Ground state of 9 particles with the inverse-cube repulsion 1/r³ in a 2D harmonic trap

9 identical classical particles move in 2 dimensions, each with the energy U = ρ²/2 at distance ρ from the centre. Each of the 36 pairs adds v = 1/r³, with r the straight-line distance. Enclose the lowest energy E₀ over all configurations.

Bounds, including the cost of any other n, are rounded outwards (lower ones down, upper ones up). Gaps come from the printed bounds.

The tangent in r² at r = 1.94 gives v ≥ 0.3424 − 0.054587r² (rounded outwards). As Σ_pairs r² ≤ 9 Σρ², each particle is left with U − 0.491283ρ² ≥ 0, and E₀ ≥ 12.32. A regular 9-gon at ρ = 1.64 has the distances 1.122, 2.108, 2.841, 3.23. Unrounded, they give v = 0.708, 0.107, 0.0436, 0.0297, with U = 1.3448, so E₀ ≤ 20.10.

The best of 600 numerical descents (one mirror line), with its particles grouped by ρ, and with distances and energies from the unrounded positions:
particles | ρ | azimuths φ (°) | nearest r | ΣU | Σv within
2 | 0.56 to 0.61 | 78 258 | 1.167 | 0.34093 | 0.62951
7 | 1.49 to 1.85 | 0 50 105 155 206 258 309 | 1.29 to 1.37 | 10.07535 | 2.78253
Pairs between rows add 3.53214. The total, verified and rounded up, gives E₀ ≤ 17.3605.

Let K(x, x′) = Σ_m K_m(ρ, ρ′) cos m(φ − φ′). If each K_m is a positive semidefinite form in a few functions of ρ, then Σ_ij K, with i = j included, is a sum of squares. Subtracting it and sharing the one-body terms among the pairs gives E₀ ≥ 36 min [v − 2K(x, x′) + W(x) + W(x′)] with W = [U − K(x, x)]/8. With functions adapted to the trial configuration above, a semidefinite program picks K at sampled positions, and the minimum is then bounded rigorously on small cells, and far out by the growth of U. Its dual, the relaxed optimum, is a pair distribution that no configuration need have. The table gives its (uncertified) particle count and mean ρ in zones cut midway between the rows above. Gaps are relative to 9a|v′(a)| = 12.0, with a = 1.31 the median nearest distance.
functions for m = 0, 1, … | relaxed optimum | lower bound | gap | seconds
3 1 1 | 5.12 at 0.83, 3.88 at 1.72 | 13.64 | 31% | 7.0
3 2 1 1 1 | 1.79 at 0.98, 7.21 at 1.42 | 15.44 | 16% | 7.0
4 3 2 2 2 1 1 | 1.94 at 0.51, 7.06 at 1.65 | 17.046 | 2.6% | 7.2
6 4 4 3 3 2 2 2 1 1 | 1.92 at 0.58, 7.08 at 1.68 | 17.3342 | 0.22% | 10
8 6 5 5 5 4 4 3 3 2 2 2 1 1 | 1.99 at 0.58, 7.01 at 1.69 | 17.3506 | 0.083% | 13

A harmonic costs nothing on a thin ring where its own sum vanishes. On the trial's largest row, the unrounded angles give Σ_ij cos m(φ − φ′) = 0.001, 0.01, 0.01, 0.02, 0.06, 0.03, 48.53, 0.09, 0.22, 0.14, 0.14, 0.28, 0.1 for m = 1 to 13. Of the best kernel's gap of 0.0099 (with shares from unrounded values), 21% is the trial's Σ_ij K, led by m = 4 (12%). Passing from sampled positions to whole cells loses 47%, and the rest is pairs above the minimum.

The number n of particles with ρ < 1.0625 is 2 in the trial and 1.99 in the best kernel's relaxed optimum. Once n is fixed, pairs with two, one or no particles there can have separate minima. For n = 2 a new kernel gives 1 × 0.4902011 + 14 × 0.4830706 + 21 × 0.4809145 ≥ 17.3523. One more kernel is made for n = 0 to 1 together and one for n = 3 to 9 together (36 s in all), and each n takes the best bound from any kernel, the earlier ones included:
n | E, at least
0 | 17.7427
1 | 17.4705
2 | 17.3523
3 | 17.4449
4 | 17.5858
5 to 9 | 17.7179
Every ground state thus has n = 2, and any other n costs at least 0.084 more. In all, 17.3523 ≤ E₀ ≤ 17.3605, a gap of 0.068% against the tangent's 42%.